The dipole moment μ_y of 2-cyanopyrrole from energy bounds alone

2-Cyanopyrrole, C₅H₄N₂, is the planar ring NH–C(CN)–CH–CH–CH, numbered 1 to 5 in that order, with C6–N7 on C2. The ring atoms lie on a circle in the yz plane, with z pointing from its centre to N1 and numbers increasing from +z towards +y, and outside bonds are radial. It has N1–C2 = 1.38, C2–C3 = 1.40, C3–C4 = 1.42, C4–C5 = 1.39, C5–N1 = 1.36, C2–C6 = 1.42, C6–N7 = 1.16, N–H = 1.01 and C–H = 1.09 Å. Ĥ is the Coulomb Hamiltonian of 8 π electrons (40 more are frozen) in 7 orbitals: π₁² π₂² π₃² π₄² of Hartree–Fock (RHF) in cc-pVDZ, and the 3 virtual π combinations closest to the STO-3G space. Its rounded integrals define a finite-basis problem, not the continuum one. Energies are in mEh, with totals counted from E(RHF) = −300.568 Eh. The Fock levels are π₁ −609 (43% on N1), π₂ −489, π₃ −376 (34% each on C3 and C4), π₄ −319 (34% on C2), π₅ 195 (21% on C3), π₆ 319 (42% on C4) and π₇ 421 (36% on C6). Percentages are uncertified weights of orbitals on atoms and, below, of vectors in excitations i → a of the RHF determinant (only the largest are listed).

ψ is the lowest of 490 ¹A′ states (in Cs), and A is the dipole moment μ_y, Σqy over all charges q, about the centre of nuclear charge (in D). Operators are projected on these states. Enclose ⟨A⟩ in ψ from the concavity of the lowest energy of Ĥ + λA, using a sharp floor under the second level and these trial states, found anew at each λ in fixed orbitals: configuration interaction truncated by excitation rank. Bounds are rounded outwards. Widths are taken from the printed bounds; other table entries, intermediate steps and diagnostics use unrounded values.

As exceptions, the worked example's bounds on ⟨A⟩, its δ, each λ* and ratios quoted in the text come from the printed numbers. The Ritz bound U is rounded up, and Temple's L down.

Shell by shell, RHF gives −3.682 (frozen electrons) + 2×2.489 (π₁) − 2×8.185 (π₂) + 2×3.681 (π₃) + 2×1.506 (π₄) ≈ −4.70. A's spectrum lies between A₋ = −49.2 and A₊ = 37.4. With ψ as a trial state, the lowest ¹A′ level of Ĥ + λ(A + 4.7) obeys E₀(λ) ≤ E₀(0) + λ(⟨A⟩ + 4.7). So ⟨A⟩ is enclosed by a Ritz bound U ≥ E₀(0) and Temple's L = E − σ²/(β − E) ≤ E₀(±λ), where E and σ are a trial state's mean energy and spread. β is the second level (at λ = 0, 35% π₃ → π₅) rounded down, and is proved by an untimed Cholesky factorization after lifting the lowest state. λ is in mEh per D.

CISDT (255 functions) has U = −68.8. At λ = 10, L = −76.36 − 68.418²/(178 + 76.36) ≈ −94.8, so ⟨A⟩ ≥ −4.7 + (−94.8 + 68.8)/10 ≈ −7.3. At λ = −20, L = −114.09 − 67.956²/(147 + 114.09) ≈ −131.8, so ⟨A⟩ ≤ −4.7 + (−68.8 + 131.8)/20 ≈ −1.5.
λ | E | σ | β | L | ⟨A⟩
−100 | −1785.6 | 132 | −1597 | −1878.0 | ≤ 13.4
−50 | −409.0 | 46.2 | −293 | −427.5 | ≤ 2.5
−20 | −114.1 | 68.0 | 147 | −131.8 | ≤ −1.5
−10 | −82.0 | 73.7 | 209 | −100.7 | ≤ −1.5
−5 | −73.1 | 74.6 | 220 | −92.1 | ≤ 0.0
0 | −68.9 | 74.0 | 217 | −88.1 | –
2 | −68.6 | 73.4 | 213 | −87.7 | ≥ −14.2
5 | −69.7 | 72.0 | 203 | −88.8 | ≥ −8.7
10 | −76.4 | 68.4 | 178 | −94.8 | ≥ −7.3
20 | −111.9 | 57.6 | 106 | −127.1 | ≥ −7.7
50 | −478.7 | 58.6 | −288 | −496.7 | ≥ −13.3

Summed over excited states, the uncertified curvature −E₀″(0) is χ = 2×1.88²/290 (35% π₃ → π₅) + 2×4.00²/346 (65% π₄ → π₅) + 2×3.36²/446 (49% π₃ → π₆) + 2×2.11²/550 (34% π₄ → π₇) + … ≈ 0.197. If the uncertainty δ = U − L(0) = 19.3 and χ stayed constant, ±λ would give a width of 2δ/λ + χλ, which is least, 5.5, at λ* = √(38.6/0.197) ≈ 14. Of the actual 5.8, rounding aside, about 51% comes from curvature, 40% from the errors of L and the rest from the error of U.

For each trial space, trying round λ in a range set by λ*, the excitation gap and A's spread, and with the width in units of 0.379, the distance from RHF's −4.700 to the uncertified true −4.321:
trial | dimension | ms each | δ | λ* | best λ tried | lower | upper | width
RHF | 1 | <0.1 | 290 | 54 | 10, −20 | −43 | 24 | 180
CISD | 91 | 1 | 21 | 15 | ±10 | −8.0 | −0.9 | 19
CISDT | 255 | 6 | 19 | 14 | 10, −20 | −7.3 | −1.5 | 15
CISDTQ | 420 | 16 | 0.43 | 2.1 | ±2 | −4.74 | −3.90 | 2.2
CISDTQ5 | 480 | 23 | 0.33 | 1.8 | ±2 | −4.69 | −3.95 | 2.0

From CISDT to CISDTQ5, δ shrinks 58-fold and the width 7.8-fold. The RHF value, −4.7002, is first excluded by CISDTQ5, and that proves that correlation in this space raises ⟨A⟩ by 0.01 to 0.76 D. ⟨A⟩ is negative, as CISD is the first to prove. Of the uncertified shift, 0.379, changes of occupation (chiefly π₂ −0.048, π₄ −0.067, π₅ +0.080, π₆ +0.051 and π₇ +0.042) supply 0.010. The other 0.369 is off-diagonal, A_pq times the density matrix, with its largest terms from π₄–π₅ (2×4.24×0.0311 ≈ 0.26), π₂–π₄ (2×4.95×0.00496 ≈ 0.049) and π₁–π₂ (2×4.09×0.00548 ≈ 0.045).